Ising model on the sodalite net, with J₁, J₂, Y and h

The infinite sodalite net has sites (2,1,0), (1,2,0), (2,0,1), (0,2,1), (1,0,2), (0,1,2), repeated with periods (2,2,2), (2,−2,2) and (−2,2,2), with metric R² = x² + y² + z². Each site has a spin σ = ±1, and H = Σ J σᵢσⱼ + Σ Y σᵢσⱼσₖσₗ − Σ h σᵢ, counting each pair once, with couplings labelled by symmetry class. Y acts on every image of the square (2,0,−1), (2,−1,0), (2,1,0), (2,0,1) (1/2 per site).

class | R² | example | pairs per site
1 | 2 | (2,1,0) to (1,2,0) | 2
2 | 4 | (2,−1,0) to (2,1,0) | 1

Bound the ground-state energy per site, E₀, for (J₁, J₂, Y, h) = (20, 21, 6, 22), (3, 1, 1, 15) and (4, 2, 1, 2).

With spatial averages M = ⟨σ⟩, C = ⟨σᵢσⱼ⟩ and U = ⟨σᵢσⱼσₖσₗ⟩, the energy per site is E = 2J₁C₁ + J₂C₂ + (1/2)YU − hM. An inequality that holds in every state of a small cluster can be averaged over all the cluster's symmetry images. That makes it a linear constraint on these moments in any configuration, periodic or not. Below, a, b, c, … are the values on a cluster's sites, in order, and brackets give the classes of their pairs. Each step adds a constraint that the last optimum violates, and minimizes E again. The steps were picked from a wider search, with the final certificate known.

For (20, 21, 6, 22), E = −22M + 40C₁ + 21C₂ + 3U. Term by term, E ≥ −86 at the moments (M, C₁, C₂, U) = (1, −1, −1, −1).
On the pair a (2,−1,0), b (2,1,0) [in class 2], L₁ = ⟨(1−a)(1−b)⟩ = 1 − 2M + C₂ ≥ 0. It was −2 at the last optimum; now linear programming gives E ≥ −64 at (0, −1, −1, −1).
On the right triangle a (2,−1,0), b (2,1,0), c (2,0,1) [ac, bc in class 1; ab in 2], ⟨(a+b+c)²⟩ = 3 + 4C₁ + 2C₂ ≥ 1, as the sum is odd, so L₂ = 1 + 2C₁ + C₂ ≥ 0. It was −2; now E ≥ −44 at (1, −1, 1, −1).
On (2,1,0), (1,2,0) [in class 1], L₃ = ⟨(1−a)(1−b)⟩ = 1 − 2M + C₁ ≥ 0. It was −2; now E ≥ −92/3 at (1/3, −1/3, −1/3, −1).
On the square a (2,0,−1), b (2,−1,0), c (2,1,0), d (2,0,1) [ab, ac, bd, cd in 1; ad, bc in 2], ⟨(a+b+c+d−1)²⟩ = 5 − 8M + 8C₁ + 4C₂ ≥ 1, so L₄ = 1 − 2M + 2C₁ + C₂ ≥ 0. It was −2/3; now E ≥ −24 at (0, 0, −1, −1).
On the square a (2,0,−1), b (2,−1,0), c (2,1,0), d (2,0,1) [ab, ac, bd, cd in 1; ad, bc in 2; abcd in U], ⟨(1−a)(1−b)(1−c)(1−d) + (1+a)(1+b)(1+c)(1+d)⟩ = 2 + 8C₁ + 4C₂ + 2U, so L₅ = 1 + 4C₁ + 2C₂ + U ≥ 0. It was −2; now E ≥ −18 at (0, 0, −1, 1).
The certificate is E + 18 = L₁ + 10L₄ + 5L₅ + 2(1 − U), in which no term is negative. From above, a search of periodic cells suggests σ = −1 only at (1,2,0), (0,2,1), (0,1,2), with periods (2,2,2), (2,−2,2), (−2,2,2) (6-site cell). Per cell 6 of 12 and 6 of 6 pairs are antiparallel, which matches the optimum, so E₀ = −18.
Relative to the ordering energy (a uniformly random configuration’s energy minus this one’s), 18, the gap went 378%, 256%, 144%, 70%, 33%, 0, and dropping one constraint reopens it to 37% (L₄) or 33% (L₅). Dropping just L₁ costs nothing. For general couplings the multipliers are J₂ − J₁ on L₁, (2J₁ − 2J₂ + h)/2 on L₄, (2J₂ − h)/4 on L₅ and (2J₂ − 2Y − h)/4 on (1 − U). Varying h alone, the proof holds for 2 ≤ h ≤ 30. Above 30 the structure is beaten by σ = −1 only at (3,2,0), (2,0,1), (0,1,2), with periods (4,0,0), (0,4,0), (0,0,4) (12-site cell), with moments (1/2, 0, 0, −1).

For (3, 1, 1, 15), E = −15M + 6C₁ + C₂ + (1/2)U. With L₁ to L₅, E ≥ −17/2 at (1, 1, 1, −1).
On the square a (2,0,−1), b (2,−1,0), c (2,1,0), d (2,0,1), add these lines, whose means follow the arrows:
  −(ad + bc) → −2C₂
  abcd → U
Over 2⁴ states the least sum is −1, so L₆ = 1 − 2C₂ + U ≥ 0. It was −2; now E ≥ −8 at (1/2, 0, 0, −1).
The certificate is E + 8 = (3/2)L₁ + 6L₃ + (1/4)L₆ + (1/4)(1 + U). Take σ = −1 only at (3,2,0), (2,0,1), (0,1,2), with periods (4,0,0), (0,4,0), (0,0,4) (12-site cell). Per cell 12 of 24 and 6 of 12 pairs are antiparallel, which matches the optimum, so E₀ = −8.
Relative to the ordering energy, 8, the gap went 6.3%, 0, and dropping one constraint reopens it to 31% (L₁), 69% (L₃) or 6.3% (L₆). For general couplings the multipliers are (h − 4J₁)/2 on L₁, 2J₁ on L₃, (h − 4J₁ − 2J₂)/4 on L₆ and (4J₁ + 2J₂ + 2Y − h)/4 on (1 + U). Varying h alone, the proof holds for 14 ≤ h ≤ 16. Above 16 the structure is beaten by σ = +1 everywhere, with moments (1, 1, 1, 1).

For (4, 2, 1, 2), E = −2M + 8C₁ + 2C₂ + (1/2)U. With L₁ to L₆, E ≥ −11/2 at (0, −1, 1, 1).
The certificate is E + 11/2 = L₃ + L₅ + 3(1 + C₁) + (1/2)(1 − U). Take σ = −1 only at (1,2,0), (3,2,0), (2,0,1), (0,1,2), (0,3,2), (2,0,3), with periods (4,0,0), (0,4,0), (0,0,4) (12-site cell). Per cell 24 of 24 and 0 of 12 pairs are antiparallel, which matches the optimum, so E₀ = −11/2.
The simpler choice of σ = −1 only at (1,2,0), (0,2,1), (0,1,2), with periods (2,2,2), (2,−2,2), (−2,2,2) (6-site cell) has moments (0, 0, −1, 1), so the certificate's nonzero terms are L₃ = 1 and 1 + C₁ = 1, and it lies 1 + 3·1 = 4 above the lower bound.

The searches whose results were kept took 0.5 s.